Bounds on the charge dispersion of a superconducting island with Josephson energy −25 cos φ − 0.4 cos 2φ − 0.2 cos 4φ − 2 cos 6φ

A superconducting island has H = 4(n − g)² + V in units of its charging energy e²/2C, with V = −25 cos φ − 0.4 cos 2φ − 0.2 cos 4φ − 2 cos 6φ. The phase φ has period 2π, and n = −i d/dφ counts Cooper pairs, with no cut-off. The offset charge is g. V has a local minimum of −27.6 at φ = 0; a local minimum of 22.4 at φ = π; local maxima of 24.2 at φ ≈ ±2.75. Bound the charge dispersion, Δ, which is the ground energy at g = ½ minus that at g = 0.

Bounds, including derived ones, are rounded outwards (lower ones down, upper ones up). The relative width of Δ's interval comes from the printed numbers.

Gauging g away makes ψ periodic at g = 0 and antiperiodic at g = ½. Let E₀ be the lowest periodic level, and E₊ and E₋ the lowest even and odd antiperiodic ones, so that Δ = min(E₊, E₋) − E₀. In z = cos φ, V = −64z⁶ + 94.4z⁴ − 35.2z² − 25z + 2.2. Each of these states has the sign of a known function G, so μₜ = ∫zᵗ Gψ dφ are moments of a positive measure (Handy and Bessis). Write (H − E)Gh = GR, with primes for d/dz. Then ∫GRψ = 0 for h = zᵗ is their recursion, and their Hankel minors are nonnegative.
For E₀, with G = 1 and μ₀ = 1:
  R = (4z² − 4)h″ + 4zh′ + (−64z⁶ + 94.4z⁴ − 35.2z² − 25z + 2.2 − E)h
  −64μₜ₊₆ + 94.4μₜ₊₄ − 35.2μₜ₊₂ − 25μₜ₊₁ + [0.2(20t² + 11) − E]μₜ − 4t(t − 1)μₜ₋₂ = 0
  μ₆ = (11 − 5E − 125μ₁ − 176μ₂ + 472μ₄)/320
  μ₇ = (31μ₁ − 5Eμ₁ − 125μ₂ − 176μ₃ + 472μ₅)/320
  μ₈ = (−951 − 295E − 7375μ₁ − 6744μ₂ − 200Eμ₂ − 5000μ₃ + 20808μ₄)/12800
  μ₄μ₆ − μ₅² = (11μ₄ − 5Eμ₄ − 125μ₁μ₄ − 176μ₂μ₄ + 472μ₄² − 320μ₅²)/320 ≥ 0
For E₊, with G = cos(φ/2) and μ₀ = 1:
  R = (4z² − 4)h″ + (8z − 4)h′ + (−64z⁶ + 94.4z⁴ − 35.2z² − 25z + 3.2 − E)h
  −64μₜ₊₆ + 94.4μₜ₊₄ − 35.2μₜ₊₂ − 25μₜ₊₁ + [0.8(5t² + 5t + 4) − E]μₜ − 4tμₜ₋₁ − 4t(t − 1)μₜ₋₂ = 0
  μ₆ = (16 − 5E − 125μ₁ − 176μ₂ + 472μ₄)/320
  μ₇ = (−20 + 56μ₁ − 5Eμ₁ − 125μ₂ − 176μ₃ + 472μ₅)/320
  μ₈ = (−656 − 295E − 8975μ₁ − 4944μ₂ − 200Eμ₂ − 5000μ₃ + 20808μ₄)/12800
  μ₄μ₆ − μ₅² = (16μ₄ − 5Eμ₄ − 125μ₁μ₄ − 176μ₂μ₄ + 472μ₄² − 320μ₅²)/320 ≥ 0
For E₋, with G = sin(φ/2) and μ₀ = 1:
  R = (4z² − 4)h″ + (8z + 4)h′ + (−64z⁶ + 94.4z⁴ − 35.2z² − 25z + 3.2 − E)h
  −64μₜ₊₆ + 94.4μₜ₊₄ − 35.2μₜ₊₂ − 25μₜ₊₁ + [0.8(5t² + 5t + 4) − E]μₜ + 4tμₜ₋₁ − 4t(t − 1)μₜ₋₂ = 0
  μ₆ = (16 − 5E − 125μ₁ − 176μ₂ + 472μ₄)/320
  μ₇ = (20 + 56μ₁ − 5Eμ₁ − 125μ₂ − 176μ₃ + 472μ₅)/320
  μ₈ = (−656 − 295E − 5775μ₁ − 4944μ₂ − 200Eμ₂ − 5000μ₃ + 20808μ₄)/12800
  μ₄μ₆ − μ₅² = (16μ₄ − 5Eμ₄ − 125μ₁μ₄ − 176μ₂μ₄ + 472μ₄² − 320μ₅²)/320 ≥ 0

An h with R > 0 contradicts this, and so excludes E. For G = 1 and E = −16,
  h = −z⁴ − 10z³ − 10z² − 14z − 4
  h′ = −4z³ − 30z² − 20z − 14
  h″ = −12z² − 60z − 20
  R = 64z¹⁰ + 640z⁹ + 545.6z⁸ − 48z⁷ − 652.8z⁶ − 944.6z⁵ + 142.2z⁴ + 200.8z³ + 196.8z² + 29.2z + 7.2
R is positive for −1 < z < 1, with minimum 0.29 at z ≈ 0.858. Here h changes sign at z ≈ −0.342. Kept only where h < 0, so that hR < 0, the test function is a trial state of energy below E, so E₀ < −16.
For G = cos(φ/2) and E = −21,
  h = z⁴ + 30z³ + 50z² + 30z + 46
  h′ = 4z³ + 90z² + 100z + 30
  h″ = 12z² + 180z + 100
  R = −64z¹⁰ − 1920z⁹ − 3105.6z⁸ + 912z⁷ + 1740.8z⁶ + 1751z⁵ + 1936.6z⁴ − 156z³ − 367.2z² − 1304z + 593.2
R is positive for −1 < z < 1. As h > 0 too, the local energy E + R/h exceeds E, and E₊ > −21 (Barta).
The table has the best bounds found as more moments are used, each with an exactly checked h. Diagonalization guides the search for E.

moments up to | E₀ | E₊ | E₋ | Δ | seconds
z⁶ | [−27.7, 24.3] | [−26.7, 25.5] | [−26.7, 25.4] | ≤ 53.1 | 0.1
z⁸ | [−21.9, −15.0] | [−21.3, −15.5] | [−11.1, 0.9] | ≤ 6.4 | 0.1
z¹⁰ | [−20.4, −16.3] | [−20.0, −16.6] | [−7.1, −3.7] | ≤ 3.8 | 0.1
z¹² | [−19.0, −17.8] | [−18.77, −18.05] | [−6.2, −4.0] | ≤ 0.95 | 0.1
z¹⁶ | [−18.473, −18.447] | [−18.469, −18.450] | [−4.959, −4.945] | ≤ 0.023 | 0.2
z²⁰ | [−18.46048, −18.46016] | [−18.46030, −18.46013] | [−4.95107, −4.95066] | ≤ 0.00035 | 0.3
z²⁴ | [−18.4603228, −18.4603164] | [−18.4602179, −18.4602148] | [−4.950857, −4.9508460] | [0.0000985, 0.0001080] | 0.5
z²⁸ | [−18.460319648, −18.460319613] | [−18.460216408, −18.460216386] | [−4.950850847, −4.950850834] | [0.000103205, 0.000103262] | 0.8

The last interval for Δ has a width of 5.5×10⁻⁴ times its midpoint. At g = ½ the ground state is even about φ = 0 in this gauge, and the first excitation energy lies in [13.509365539, 13.509365574].

The same method gives Δ as the capacitance is scaled, with V and the unit of energy kept. The factors 2 and 3 were not tried, as diagonalization gives too small a Δ there.

factor | Δ
0.5 | [0.0079047, 0.0079076]
1 | [0.000103205, 0.000103262]